Classical spins with off-diagonal and compass terms on the checkerboard lattice, with J₁, Γ₁, J₂ and K₂

The infinite checkerboard lattice consists of the integer points (x, y) with x + y odd, with metric R² = x² + y². Only symmetries that also keep the grid of points with x and y both even count. Each site has a classical unit vector S in three dimensions, and each pair of class 1 has the energy J₁ S·S′ − Γ₁ n_αn_β(S_αS′_β + S_βS′_α) and each pair of class 2 has the energy J₂ S·S′ + K₂(n·S)(n·S′). For the separation (x, y) from S to S′, n is the shortest integer vector along (x, y, 0), and α, β are the axes on which n is not zero.

class | R² | example | pairs per site
1 | 2 | (1,0) to (0,1) | 2
2 | 4 | (−1,0) to (1,0) | 1

Bound the ground-state energy per site, E₀, for (J₁, Γ₁, J₂, K₂) = (1, 2, −1, 3), (−5, −4, 1, −2), (−4, 3, 2, 2) and (2, 1, −1, 2).

Decimal bounds are rounded outwards (lower ones down, upper ones up). Gaps come from the printed bounds.

The Luttinger–Tisza method relaxes |S| = 1 on every site to ⟨|S|²⟩ = 1 on average. The energy is then a quadratic form in Fourier modes, so E₀ ≥ min λ(k), where λ is the lowest eigenvalue of Λ = ½ Σ M e^(ik·r), summed over the separations r from one sublattice to another, with M the matrix of a bond S·MS′. Here k·r = ux + vy, and the sublattices are those of (0,1) and (1,0). The nonzero upper entries are
Λ(1x,1x) = Λ(1z,1z) = J₂ cos 2v
Λ(1x,2x) = Λ(1y,2y) = Λ(1z,2z) = 2J₁ cos u cos v
Λ(1x,2y) = Λ(1y,2x) = 2Γ₁ sin u sin v
Λ(1y,1y) = J₂ cos 2v + K₂ cos 2v
Λ(2x,2x) = J₂ cos 2u + K₂ cos 2u
Λ(2y,2y) = Λ(2z,2z) = J₂ cos 2u

Symmetric points of the zone, with some exact eigenvalues, are:
k₁ = (0°, 0°): J₂ − 2J₁, 2J₁ + J₂, and four more
k₂ = (90°, 0°): −J₂ − K₂, −J₂ (×2), J₂ (×2), J₂ + K₂
k₃ = (90°, 90°): −2Γ₁ − J₂ − K₂, −2Γ₁ − J₂, −J₂ (×2), 2Γ₁ − J₂ − K₂, 2Γ₁ − J₂

For (1, 2, −1, 3), the largest singular value of M is 3 in class 1 and 2 in class 2, so term by term E₀ ≥ −2·3 − 2 = −8.
In floating point, λ = −3, −2, −6 at the symmetric points. The least found is −6, at k₃. A grid of N steps along each reciprocal period misses at most B(2π/N)²/8, where B sums bounds on Λ's second derivatives in those phases. With B = 7, the grids N = 8, 64, 8192 (refined only where needed, in interval arithmetic) each have the least λ = −6, and so prove E₀ ≥ −6.54, −6.0085, −6.0001, in 0.1 s.
Coplanar spins with periods (2,2), (2,−2), pointing along [1,0,0] at (1,0); [0,−1,0] at (0,1); [−1,0,0] at (3,0); [0,1,0] at (2,1), have energies per site, coupling by coupling, of (0, −4, 1, −3) and E = −6. So −6.0001 ≤ E₀ ≤ −6. Relative to the size of the upper bound, the gaps were 33% (terms) and 0.0017% (Luttinger–Tisza, all from the grid and rounding).

For (−5, −4, 1, −2), the largest singular value of M is 9 in class 1 and 1 in class 2, so term by term E₀ ≥ −2·9 − 1 = −19.
Here λ = −10.0499, −1, −9 at the symmetric points. The least found is −10.0499, at k₁. With B = 11, the grids N = 8, 64, 8192 each have the least λ = −10.04988, and so prove E₀ ≥ −10.90, −10.064, −10.0499.
Coplanar spins with periods (2,0), (0,2), pointing along [1483,−1342,0] at (1,0); [1342,−1483,0] at (0,1), have energies (−9.95030, 0, 1, −1.09957) and E ≤ −10.0498. So −10.0499 ≤ E₀ ≤ −10.0498. The gaps were 89% (terms) and 0.0010% (Luttinger–Tisza, all from the grid and rounding).

For (−4, 3, 2, 2), the largest singular value of M is 7 in class 1 and 4 in class 2, so term by term E₀ ≥ −2·7 − 4 = −18.
Here λ = −6, −4, −10 at the symmetric points. The least found is −10, at k₃. With B = 15, the grids N = 8, 64, 8192 each have the least λ = −10, and so prove E₀ ≥ −11.2, −10.019, −10.0001.
Coplanar spins with periods (2,2), (2,−2), pointing along [1,0,0] at (1,0); [0,−1,0] at (0,1); [−1,0,0] at (3,0); [0,1,0] at (2,1), have energies (0, −6, −2, −2) and E = −10. So −10.0001 ≤ E₀ ≤ −10. The gaps were 80% (terms) and 0.0010% (Luttinger–Tisza, all from the grid and rounding).

For (2, 1, −1, 2), the largest singular value of M is 3 in class 1 and 1 in class 2, so term by term E₀ ≥ −2·3 − 1 = −7.
Here λ = −5, −1, −3 at the symmetric points. The least found is −5, at k₁. With B = 5, the grids N = 8, 64, 8192 each have the least λ = −5, and so prove E₀ ≥ −5.39, −5.0061, −5.0001.
Collinear spins with periods (2,0), (0,2), pointing along [0,0,−1] at (1,0); [0,0,1] at (0,1), have energies (−4, 0, −1, 0) and E = −5. So −5.0001 ≤ E₀ ≤ −5. The gaps were 40% (terms) and 0.0020% (Luttinger–Tisza, all from the grid and rounding).